Choosing moments to bound the energy of a C₁₁H₁₁ radical with one square in the Pariser–Parr–Pople model

The molecule is C₁₁H₁₁, with the SMILES [CH2]C1=CC(=C(C=C)C=C)C1=C. Its 11 carbons, numbered in that order, have one π orbital each, and the 11 bonds are 1–2–…–7, 8–9, 10–11, 2–10, 4–10 and 5–8. The Hamiltonian is H = −t Σ hᵢⱼ + U Σ nᵢ↑nᵢ↓ + Σ Vᵢⱼ(nᵢ − 1)(nⱼ − 1), where hᵢⱼ = Σσ (c†ᵢσ cⱼσ + h.c.) hops along a bond. Here t = 2.4 eV and U = 11.26 eV. The geometry is idealized as flat, with bonds of 1.4 Å, regular rings, radial bonds from the rings and 120° angles in the chains; 3–4–5–8, 8–5–6–7 and 4–5–8–9 are trans. The last sum has each pair of atoms once. At r Å apart, Vᵢⱼ is Ohno's form U/√(1 + (Ur/14.4)²) rounded to 0.01 eV, which at the shortest distances gives 7.59 eV at 1.40 Å, 6.11 eV at 1.98 Å and 5.25 eV at 2.425 Å.

E₀ is the lowest energy of this finite lattice model with 11 π electrons. Which of nine families of constraints raise a lower bound on it most?

Bounds are rounded outwards (lower ones down, upper ones up). Unless stated otherwise, gaps and percentages come from the printed numbers.

The Hückel levels are ±5.781, ±4.238, ±2.400, ±1.954, ±1.550 and 0 eV, so 11 free electrons leave an open shell, with one in the orbital at 0 eV, at a total of −31.85 eV. With the interaction, the best determinant found gives E₀ ≤ −20.968 eV, and a Lanczos vector of spin 1/2 over 213,444 determinants gives E₀ ≤ −22.509 eV. Their difference, 1.541 eV, serves as the correlation energy.

A ground state chosen with total Sᶻ = ½ makes the matrix ⟨A†B⟩ positive semidefinite for A, B in any list of operators, and has ⟨A†(Σnᵢ − 11)⟩ = ⟨A†(Sᶻ − ½)⟩ = 0, so the least ⟨H⟩ under these conditions is a lower bound. The first list has 1, cᵢσ, nᵢ, nᵢ↑nᵢ↓, cᵢ↑cᵢ↓, the spins Sᵢ and their adjoints. Averaging over particle–hole conjugation leaves 462 unknown moments, and the bound is −31.846 eV, which up to rounding is no better than dropping the interaction. No state has the optimal moments found. They make atom 10 empty, single and double with probabilities p₀ = 0.000, p₁ = 1.000 and p₂ = 0.000, for which Cauchy–Schwarz limits √(⟨h₂,₁₀⟩² + ⟨h₄,₁₀⟩² + ⟨h₁₀,₁₁⟩²) to √(8p₁)(√p₀ + √p₂) = 0.00, yet they have √(0.632² + 0.693² + 1.763²) = 2.00.

At atom 2 the equations of motion are
  [c₂↑, H] = −2.4c₁↑ − 2.4c₃↑ − 2.4c₁₀↑ + 11.26n₂↓c₂↑ + φc₂↑,
  [n₂↓c₂↑, H] = 11.26n₂↓c₂↑ + φn₂↓c₂↑ − 2.4(n₂↓c₁↑ − S⁻₂c₁↓ + c†₁↓c₂↑c₂↓) − 2.4(n₂↓c₃↑ − S⁻₂c₃↓ + c†₃↓c₂↑c₂↓) − 2.4(n₂↓c₁₀↑ − S⁻₂c₁₀↓ + c†₁₀↓c₂↑c₂↓),
where φ = 7.59(n₁ − 1) + 7.59(n₃ − 1) + 7.59(n₁₀ − 1) + 6.11(n₄ − 1) + … is the potential of the other atoms.
They suggest some of these nine candidates, each taken together with adjoints, spin-rotated images and i ↔ j:
- Hubbard operators: nᵢ↓cᵢ↑ on the 11 atoms
- bond hops: c†ᵢσ cⱼσ′ on the 11 bonds
- spin-dressed electrons: Sᶻᵢcⱼ↑ + S⁻ᵢcⱼ↓ on the 11 bonds
- charge-dressed electrons: nᵢcⱼ↑ on the 11 bonds
- electron triples: cᵢ↑cᵢ↓cⱼ↑ on the 11 bonds
- assisted hops: Σσ (nᵢ,−σ − ½)c†ᵢσ cⱼσ on the 11 bonds
- distant charge dressings: nᵢcₖ↑ on the 13 pairs i, k two bonds apart
- distant hops: c†ᵢσ cₖσ′ on the 13 pairs i, k two bonds apart
- two-site density matrices: ρ ⪰ 0 on the 11 bonds

Each round tries every candidate left. The table gives the share of the remaining gap that it closes, and the best is kept. A row ends when its family is kept, and too large means over 3500 moments. We stop after five rounds. Figures for sets whose bounds aren't printed use unrounded values.

candidate | round 1 | round 2 | round 3 | round 4 | round 5
Hubbard operators | 58% | 22% | 1% | 9%
bond hops | 79%
spin-dressed electrons | 0% | 24% | 7%
charge-dressed electrons | 47% | 14% | 0.1% | 3% | too large
electron triples | 0% | 12% | 3% | 4% | 3%
assisted hops | 36% | 14% | too large | too large | too large
distant charge dressings | 4% | 0.3% | <0.1% | too large | too large
distant hops | 3% | 68%
two-site density matrices | 34% | 0.4% | 1% | 3% | 3%

round | added | moments | largest block | seconds for the kept set | E₀ ≥ | gap/correlation energy
1 | bond hops | 1177 | 44 | 2.0 | −24.499 | 129%
2 | distant hops | 2560 | 70 | 12 | −23.148 | 41%
3 | spin-dressed electrons | 2856 | 70 | 17 | −23.103 | 39%
4 | Hubbard operators | 3160 | 70 | 18 | −23.052 | 35%
5 | two-site density matrices | 3160 | 70 | 22 | −23.034 | 34%

The distant hops work together with the bond hops: they raise the bound by 0.249 eV in round 1, but by 1.351 eV in round 2. Once the bond hops are in, the gain from Hubbard operators falls from 5.441 eV to 0.439 eV. Leaving one family out of the final set multiplies its gap by 5.4 (bond hops), 2.1 (distant hops), 1.19 (spin-dressed electrons), 1.10 (Hubbard operators) and 1.03 (two-site density matrices).

Here are some uncertified moments of the optima found, beside the trial state's. Some spin correlations are left out.

moment | round 1 | round 2 | round 5 | trial state
⟨n₁↑n₁↓⟩ | 0.116 | 0.135 | 0.137 | 0.143
⟨n₂↑n₂↓⟩ | 0.170 | 0.175 | 0.184 | 0.192
⟨n₃↑n₃↓⟩ | 0.112 | 0.125 | 0.136 | 0.158
⟨n₄↑n₄↓⟩ | 0.156 | 0.167 | 0.181 | 0.193
⟨n₅↑n₅↓⟩ | 0.174 | 0.172 | 0.180 | 0.184
⟨h₁₂⟩ | 1.420 | 1.504 | 1.505 | 1.555
⟨h₂₃⟩ | 0.990 | 0.838 | 0.846 | 0.824
⟨h₂,₁₀⟩ | 0.797 | 0.610 | 0.601 | 0.552
⟨h₃₄⟩ | 1.145 | 1.109 | 1.142 | 1.213
⟨h₄₅⟩ | 1.051 | 1.066 | 1.062 | 1.029
⟨S₁·S₂⟩ | – | – | −0.362 | −0.372
⟨S₂·S₃⟩ | – | – | −0.138 | −0.122
⟨S₂·S₁₀⟩ | – | – | −0.059 | −0.047
⟨S₃·S₄⟩ | – | – | −0.232 | −0.242

The mean occupations per one-electron orbital, each rounded on its own, are:

level | round 1 | round 2 | round 5 | trial state
−5.781 | 1.992 | 1.955 | 1.977 | 1.974
−4.238 | 1.945 | 1.937 | 1.964 | 1.952
−2.400 | 1.980 | 1.962 | 1.909 | 1.917
−1.954 | 1.956 | 1.940 | 1.878 | 1.890
−1.550 | 1.964 | 1.851 | 1.854 | 1.862
0.000 | 1.000 | 1.000 | 1.000 | 1.000
1.550 | 0.036 | 0.149 | 0.146 | 0.138
1.954 | 0.043 | 0.060 | 0.122 | 0.110
2.400 | 0.020 | 0.038 | 0.091 | 0.083
4.238 | 0.055 | 0.063 | 0.036 | 0.048
5.781 | 0.008 | 0.045 | 0.023 | 0.026

With the multipliers checked in interval arithmetic, the families kept give −23.034 ≤ E₀ ≤ −22.509 eV. For the plain Hubbard model on the same graph, in units of t, here is the bracket with the first list and Hubbard operators, and the share of it that one more family closes.

model | Hubbard, U = 1t | Hubbard, U = 2t | Hubbard, U = 4t
E₀ ≤ | −10.807 | −8.819 | −6.083
E₀ ≥ | −10.962 | −9.264 | −6.955
bond hops | 1% | 4% | 5%
spin-dressed electrons | 56% | 58% | 58%
charge-dressed electrons | 31% | 23% | 16%
electron triples | 0% | 0% | 0%
assisted hops | 0% | 0% | 0%
distant charge dressings | 16% | 11% | 5%
distant hops | 0% | 0% | 0%
two-site density matrices | <0.1% | 0.2% | 0.5%